A particle in a convex heptagon

The vertices are A(0, 0), B(3, 0), C(6, 2), D(6, 4), E(5, 5), F(4, 5) and G(1, 4). Bound the lowest eigenvalue λ of the continuum −∇² with hard walls.

Bounds are rounded outwards (lower ones down, upper ones up), and mean energies are rounded up. Gaps and errors come from the printed bounds.

Each side has a linear function d that vanishes on it, and a point's distance from it is d/|∇d|.

side | function | length | value at (3, 5/2) | length/distance
AB | d₁ = y | 3 | 5/2 | 6/5
BC | d₂ = 3y + 6 − 2x | √13 | 15/2 | 26/15
CD | d₃ = 6 − x | 2 | 3 | 2/3
DE | d₄ = 10 − x − y | √2 | 9/2 | 4/9
EF | d₅ = 5 − y | 1 | 5/2 | 2/5
FG | d₆ = x + 11 − 3y | √10 | 13/2 | 20/13
GA | d₇ = 4x − y | √17 | 19/2 | 34/19

The area is S = 22, the perimeter P = 18.305, and the last column adds up to Q = 7.7724. As 11d₂ + 10d₆ + 3d₇ = 176, the inradius is R ≤ 176/(11√13 + 10√10 + 3√17) ≤ 2.104. With j = 2.4048255… the first zero of J₀, the classical inequalities for convex regions give:

name | inequality | bound
Hersch | λ ≥ (π/2R)² | 0.5573
Makai | λ ≥ (πP/4S)² | 0.4270
Faber–Krahn | λ ≥ πj²/S | 0.8258
Pólya–Szegő | λ ≤ j²Q/2S | 1.022
Pólya | λ ≤ (πP/2S)² | 1.709

Next, |∇ψ|² = (∂yψ)² + (∂xψ)². The longest chords in these directions are (14/3)×(0, 1) (between B and (3, 14/3)) and (11/2)×(1, 0) (between C and (1/2, 2)). On a chord t×v, the squared derivative along v costs at least π²/t², so λ ≥ π²(9/196 + 4/121) ≥ 0.7794.

Barta's bound is the infimum of −∇²φ/φ for a positive φ. With φ = d₁^0.6 d₂^0.4 d₃^0.8 d₄^0.1 d₅^0.6 d₆^0.4 d₇^0.8 that ratio is

0.24/d₁² + 3.12/d₂² + 0.16/d₃² + 0.18/d₄² + 0.24/d₅² + 2.4/d₆² + 2.72/d₇² − 1.44/(d₁d₂) + 0.12/(d₁d₄) + 0.72/(d₁d₅) + 1.44/(d₁d₆) + 0.96/(d₁d₇) − 1.28/(d₂d₃) + 0.08/(d₂d₄) + 1.44/(d₂d₅) + 3.52/(d₂d₆) + 7.04/(d₂d₇) − 0.16/(d₃d₄) + 0.64/(d₃d₆) + 5.12/(d₃d₇) − 0.12/(d₄d₅) − 0.16/(d₄d₆) + 0.48/(d₄d₇) − 1.44/(d₅d₆) − 0.96/(d₅d₇) − 4.48/(d₆d₇).

Exact Bernstein coefficients on 15 triangles show it to be at least 0.6. At (3.2, 2.9), where d = (2.9, 8.3, 2.8, 3.9, 2.1, 5.5, 9.9), it is 0.6019. This bound is below Faber–Krahn's.

Crouzeix–Raviart elements prove λ₂ ≥ 1.85, so Temple's bound is mean − variance/(1.85 − mean). The trial states are d₁d₂d₃d₄d₅d₆d₇ times a polynomial. The mean energy and variance below belong to the polynomial that is best for Temple, and Rayleigh's upper bound has its own.

degree | terms | mean | variance | Temple | Rayleigh | gap/Rayleigh | time
0 | 1 | 1.216 | 0.873 | no bound | 1.216 | – | 8 ms
1 | 3 | 1.038 | 0.504 | 0.417 | 1.027 | 59% | 10 ms
2 | 6 | 1.0024 | 0.3996 | 0.5309 | 0.9706 | 45% | 10 ms
4 | 15 | 1.0146 | 0.2948 | 0.6617 | 0.9415 | 30% | 20 ms
6 | 28 | 1.0150 | 0.2324 | 0.7366 | 0.9327 | 21% | 30 ms
8 | 45 | 1.01203 | 0.2015 | 0.7715 | 0.9296 | 17% | 50 ms

Lehmann–Goerisch with 816 quintic finite-element functions gives 0.9272162 ≤ λ ≤ 0.9272177. Measured from the latter, Temple's error at degree 8 is about 65 times Rayleigh's. At F, with 161.6°, ψ grows as r^1.11, but these polynomials as r².